Ising model on the breathing pyrochlore lattice, with J₁, J₂, W₁, W₂ and h

The infinite breathing pyrochlore lattice has sites (0,0,0), (2,2,0), (2,0,2), (0,2,2), repeated with periods (5,5,0), (5,0,5) and (0,5,5), with metric R² = x² + y² + z². Each site has a spin σ = ±1, and H = Σ J σᵢσⱼ + Σ W σᵢσⱼσₖ − Σ h σᵢ, counting each pair once, with couplings labelled by symmetry class. W₁ acts on every image of the equilateral triangle (0,0,0), (2,2,0), (2,0,2) (1 per site). W₂ acts on every image of the equilateral triangle (−3,0,−3), (−3,−3,0), (0,0,0) (1 per site).

class | R² | example | pairs per site
1 | 8 | (0,0,0) to (2,2,0) | 3/2
2 | 18 | (−3,−3,0) to (0,0,0) | 3/2

Bound the ground-state energy per site, E₀, for (J₁, J₂, W₁, W₂, h) = (−3, 2, −1, 1, 6), (10, 2, 4, −5, 22) and (6, 1, 2, −1, 16).

With spatial averages M = ⟨σ⟩, C = ⟨σᵢσⱼ⟩ and T = ⟨σᵢσⱼσₖ⟩, the energy per site is E = (3/2)J₁C₁ + (3/2)J₂C₂ + W₁T₁ + W₂T₂ − hM. An inequality that holds in every state of a small cluster can be averaged over all the cluster's symmetry images. That makes it a linear constraint on these moments in any configuration, periodic or not. Below, a, b, c, … are the values on a cluster's sites, in order, and brackets give the classes of their pairs. Each step adds a constraint that the last optimum violates, and minimizes E again. The steps were picked from a wider search, with the final certificate known.

For (−3, 2, −1, 1, 6), E = −6M − (9/2)C₁ + 3C₂ − T₁ + T₂. Term by term, E ≥ −31/2 at the moments (M, C₁, C₂, T₁, T₂) = (1, 1, −1, 1, −1).
On the pair a (−3,−3,0), b (0,0,0) [in class 2], L₁ = ⟨(1−a)(1−b)⟩ = 1 − 2M + C₂ ≥ 0. It was −2 at the last optimum; now linear programming gives E ≥ −19/2 at (1, 1, 1, 1, −1).
On the equilateral triangle a (−3,0,−3), b (−3,−3,0), c (0,0,0), add these lines, whose means follow the arrows:
  −(a + b + c) → −3M
  −(ab + ac + bc) → −3C₂
  3abc → 3T₂
Over 2³ states the least sum is −3, so L₂ = 1 − M − C₂ + T₂ ≥ 0. It was −2, but (1/3, 1, −1/3, 1, −1) still reaches −19/2.
On (0,0,0), (2,2,0), (2,0,2), add:
  a + b + c → 3M
  −(ab + ac + bc) → −3C₁
  −3abc → −3T₁
Over 2³ states the least sum is −3, so L₃ = 1 + M − C₁ − T₁ ≥ 0. It was −2/3; now E ≥ −53/6 at (1/3, 1, −1/3, 1/3, −1).
On the regular tetrahedron a (0,−3,−3), b (−3,0,−3), c (−3,−3,0), d (0,0,0) [all pairs in class 2], ⟨(a+b+c+d−1)²⟩ = 5 − 8M + 12C₂ ≥ 1, as the sum is odd, so L₄ = 1 − 2M + 3C₂ ≥ 0. It was −2/3; now E ≥ −17/2 at (1/2, 1, 0, 1/2, −1/2).
The certificate is E + 17/2 = (5/2)L₁ + L₂ + L₃ + (1/2)L₄ + (7/2)(1 − C₁), in which no term is negative. From above, a search of periodic cells suggests σ = −1 only at (0,0,0), (2,2,0), (2,0,2), (0,2,2), with periods (10,0,0), (0,10,0), (0,0,10) (16-site cell). Per cell 0 of 24 and 12 of 24 pairs are antiparallel, which matches the optimum, so E₀ = −17/2.
Relative to the ordering energy (a uniformly random configuration’s energy minus this one’s), 17/2, the gap went 82%, 12%, 12%, 3.9%, 0, and dropping one constraint reopens it to 20% (L₁), 12% (L₂), 5.9% (L₃) or 3.9% (L₄). For general couplings the multipliers are (3h − 3J₂ − 3W₁ − 5W₂)/4 on L₁, W₂ on L₂, −W₁ on L₃, (3J₂ + W₁ + 3W₂ − h)/4 on L₄ and (2W₁ − 3J₁)/2 on (1 − C₁). Varying h alone, the proof holds for 8/3 ≤ h ≤ 8. Above 8 the structure is beaten by σ = +1 everywhere, with moments (1, 1, 1, 1, 1).

For (10, 2, 4, −5, 22), E = −22M + 15C₁ + 3C₂ + 4T₁ − 5T₂. With L₁ to L₄, E ≥ −43 at (1, −1, 1, −1, 1).
On (0,0,0), (2,2,0) [in class 1], L₅ = ⟨(1−a)(1−b)⟩ = 1 − 2M + C₁ ≥ 0. It was −2; now E ≥ −25 at (0, −1, −1/3, −1, 1).
On (0,0,0), (2,2,0), (2,0,2) [all pairs in class 1], (a+b+c)² ≥ 1 gives L₆ = 1 + 3C₁ ≥ 0. It was −2; now E ≥ −65/3 at (1/3, −1/3, −1/9, −1, 1).
On (−3,0,−3), (−3,−3,0), (0,0,0) [all pairs in class 2; abc in T₂], L₇ = ⟨(1−a)(1−b)(1−c)⟩ = 1 − 3M + 3C₂ − T₂ ≥ 0. It was −4/3; now E ≥ −61/3 at (1/3, −1/3, 1/3, −1, 1).
On the regular tetrahedron a (0,0,0), b (2,2,0), c (2,0,2), d (0,2,2) [all pairs in class 1], ⟨(a+b+c+d−1)²⟩ = 5 − 8M + 12C₁ ≥ 1, so L₈ = 1 − 2M + 3C₁ ≥ 0. It was −2/3; now E ≥ −37/2 at (1/2, 0, 1/2, −1, 1).
On the sites of L₃, add:
  −(a + b + c) → −3M
  −(ab + ac + bc) → −3C₁
  3abc → 3T₁
Over 2³ states the least sum is −3, so L₉ = 1 − M − C₁ + T₁ ≥ 0. It was −1/2; now E ≥ −33/2 at (1/2, 0, 1/2, −1/2, 1).
On the regular tetrahedron a (0,−3,−3), b (−3,0,−3), c (−3,−3,0), d (0,0,0), add:
  −(a + b + c + d) → −4M
  2(ab + ac + ad + bc + bd + cd) → 12C₂
  −3(abc + abd + acd + bcd) → −12T₂
Over 2⁴ states the least sum is −4, so L₁₀ = 1 − M + 3C₂ − 3T₂ ≥ 0. It was −1; now E ≥ −31/2 at (1/2, 0, 5/6, −1/2, 1).
On the sites of L₂, add:
  a + b + c → 3M
  −(ab + ac + bc) → −3C₂
  −3abc → −3T₂
Over 2³ states the least sum is −3, so L₁₁ = 1 + M − C₂ − T₂ ≥ 0. It was −1/3; now E ≥ −91/6 at (1/2, 0, 2/3, −1/2, 5/6).
The certificate is E + 91/6 = (15/4)L₅ + (61/12)L₈ + 4L₉ + (4/3)L₁₀ + L₁₁. Take σ = −1 only where 2x + z ≡ 0, 9, 12 mod 15 (12-site cell). Per cell 9 of 18 and 3 of 18 pairs are antiparallel, which matches the optimum, so E₀ = −91/6.
Relative to the ordering energy, 91/6, the gap went 184%, 65%, 43%, 34%, 22%, 8.8%, 2.2%, 0, and dropping one constraint reopens it to 16% (L₅), 22% (L₈), 13% (L₉), 8.8% (L₁₀) or 2.2% (L₁₁). As T₂ = 5/6 − (1/4)L₅ + (1/12)L₈ − (1/6)L₁₀ − (1/2)L₁₁, any configuration within ε of E₀ has 5/6 − (1/2)ε ≤ T₂ ≤ 5/6 + (1/61)ε.

For (6, 1, 2, −1, 16), E = −16M + 9C₁ + (3/2)C₂ + 2T₁ − T₂. With L₁ to L₁₁, E ≥ −9 at (1/2, 0, 1/3, −1/2, 1/2).
The certificate is E + 9 = (17/4)L₅ + (1/4)L₇ + (9/4)L₈ + 2L₉ + (1/4)L₁₀. Take σ = −1 only where 2x + y ≡ 0, 7 mod 10 (8-site cell). Per cell 6 of 12 and 4 of 12 pairs are antiparallel, which matches the optimum, so E₀ = −9.
Relative to the ordering energy, 9, dropping one constraint reopens the gap to 31% (L₅), 1.9% (L₇), 17% (L₈), 11% (L₉) or 2.8% (L₁₀). The simpler choice of σ = −1 only where x − z ≡ 3 mod 5 (4-site cell) has moments (1/2, 0, 0, −1/2, −1/2), so the certificate's nonzero term is L₁₀ = 2, and it lies (1/4)·2 = 1/2 above the lower bound.

The searches whose results were kept took 0.5 s.